A lower bound from overlapping impurity models for a 12-site piece of the triangular lattice in the Hubbard model

The sites, with one orbital each, lie on a triangular grid:

 1   2   3
   4   5   6   7   8
         9      10
      11  12

The 18 nearest-neighbour bonds are 1–2–3, 4–5–6–7–8, 11–12, 1–4, 2–4, 2–5, 3–5, 3–6, 5–9, 6–9, 7–10, 8–10, 9–11 and 9–12. The Hamiltonian is H = −t Σ hᵢⱼ + U Σ nᵢ↑nᵢ↓, where hᵢⱼ = Σσ (c†ᵢσ cⱼσ + h.c.) hops along a bond. Here t = 1 and U = 6, so energies are in units of t.

We bound E₀, the lowest energy of this finite lattice model with 12 electrons, by writing H as small impurity models plus free electrons.

Bounds are rounded outwards (lower ones down, upper ones up). Gaps and their percentages come from the printed numbers.

The one-electron levels are −3.514, −2.233, −2.012, −1.170, 0.126, 0.384, 1 (three times), 1.374, 1.946 and 2.099, so 12 free electrons close a shell below a gap of 0.616. The best determinant found, which breaks spin symmetry with |n↑ − n↓| up to 0.94, gives −4.262 and a Lanczos vector of spin 0 over 853,776 determinants gives E₀ ≤ −5.687. The difference, 1.425, serves as the correlation energy.

Let P be the spin-summed density matrix of free electrons at a temperature τ. For τ = 2, the best of seven tried for single sites, the chemical potential is 0.06 and the occupations, each rounded from its full value, are 1.71, 1.52, 1.48, 1.30, 0.98, 0.92, 0.77 (×3), 0.68, 0.56 and 0.53. In P, site i is tied to just one other orbital, its bath fᵢ ∝ Σ Pᵢⱼcⱼ over j ≠ i. Since 6n↑n↓ = 3(n − 1)² + 3(n − 1), we take from H, for each site, the two-orbital piece 3(nᵢ − 1)² − vΣσ(c†ᵢσfᵢσ + h.c.) + a(nᵢ − 1) + b(Σσ f†ᵢσfᵢσ − 1), with fᵢ normalized. What remains has no interaction, and the lowest energies of all the parts add up to a lower bound, although the fᵢ overlap. A piece's lowest energy is taken over all electron numbers. Below, fᵢ is row i of 100P, rounded and without its smallest entries, for the first of the equivalent sites; v, a and b are tuned; and the slack is the piece's mean in the symmetry-averaged trial state less its bound.

sites | fᵢ ∝ | v | a | b | energy ≥ | slack
1 | 23c₄ + 22c₂ | 0.62 | −0.44 | −0.32 | −0.4479 | 0.133
2 | 22c₁ + 22c₃ + 22c₄ + 21c₅ − 2c₆ − 2c₉ | 0.7 | −0.04 | −0.2 | −0.5528 | 0.235
3 | 22c₂ + 22c₆ + 21c₅ − 2c₄ | 0.72 | −0.45 | −0.41 | −0.5794 | 0.171
4 | 23c₁ + 22c₂ + 21c₅ − 2c₃ − 2c₆ | 0.73 | −0.29 | −0.35 | −0.5934 | 0.176
5 | 21c₂ + 21c₃ + 21c₄ + 21c₆ + 21c₉ | 0.83 | −0.32 | −0.48 | −0.7385 | 0.218
6 | 22c₃ + 22c₇ + 22c₉ + 21c₅ − 2c₂ − 2c₄ | 0.72 | −0.35 | −0.3 | −0.5795 | 0.201
7 | 23c₈ + 23c₁₀ + 22c₆ | 0.6 | −0.29 | −0.3 | −0.4210 | 0.150
8, 10 | 24c₁₀ + 23c₇ | 0.62 | −0.25 | −0.33 | −0.4502 | 0.099
9 | 23c₁₁ + 23c₁₂ + 22c₆ + 21c₅ − 2c₂ | 0.72 | −0.09 | −0.21 | −0.5799 | 0.258
11, 12 | 24c₁₂ + 23c₉ | 0.64 | −0.26 | −0.34 | −0.4722 | 0.104

The 12 pieces add up to at least −6.3372. H's one-body matrix less theirs has eigenvalues e = 0.223, 0.366, 0.426, 0.477, 0.513, 0.517, 0.520, 0.527, 0.533, 0.750, 1.115 and 1.232, and the remainder is Σ e(n − 1) over those orbitals. With 12 electrons Σ e(n − 1) is at least −2.155, so E₀ ≥ −2.155 − 6.3372 = −8.4922. The 12 pieces' slacks add up to 1.948, which is 69% of the 2.8052 between this and the upper bound. The pieces take so much hopping that the gap at the Fermi level shrinks from 0.616 to almost nothing in the remainder.

With P unrounded, τ sets how far the baths reach. A piece can also be a bond with its baths (orthogonalized to it and each other), any one-body terms and tuned shares of U. Each bound is found and verified in about 0.3 s for sites and 1.9 s for bonds, and gaps are shares of the correlation energy.

τ | neighbours' share of Σ Pᵢⱼ², i ≠ j | E₀ ≥ from 12 sites | gap | E₀ ≥ from 18 bonds | gap
0.1 | 79% | −11.230 | 389% | −7.441 | 123%
0.2 | 84% | −10.561 | 342% | −7.406 | 121%
0.3 | 88% | −9.767 | 286% | −7.396 | 120%
0.5 | 93% | −8.792 | 218% | −7.259 | 110%
0.7 | 96% | −8.465 | 195% | −7.094 | 99%
1 | 98% | −8.340 | 186% | −6.917 | 86%
2 | 99.7% | −8.306 | 184% | −6.777 | 76%

Without baths, the bounds and gaps are −16.302 (745%) for sites, −13.756 (566%) for bonds, −8.726 (213%) for triples and −7.144 (102%) for connected sets of four. At best, −6.777 ≤ E₀ ≤ −5.687. At other U, the best of those temperatures give:

U | best determinant | E₀ ≤ | τ | E₀ ≥ from sites | gap | τ | E₀ ≥ from bonds | gap
0.5 | −15.2940 | −15.3433 | 0.1 | −15.4549 | 226% | 0.1 | −15.3821 | 79%
1 | −13.756 | −13.956 | 0.1 | −14.387 | 216% | 0.1 | −14.089 | 67%
2 | −10.711 | −11.510 | 0.7 | −12.619 | 139% | 0.1 | −11.969 | 57%
4 | −6.216 | −7.880 | 1 | −10.031 | 129% | 1 | −8.848 | 58%
8 | −3.226 | −4.396 | 2 | −7.040 | 226% | 2 | −5.437 | 89%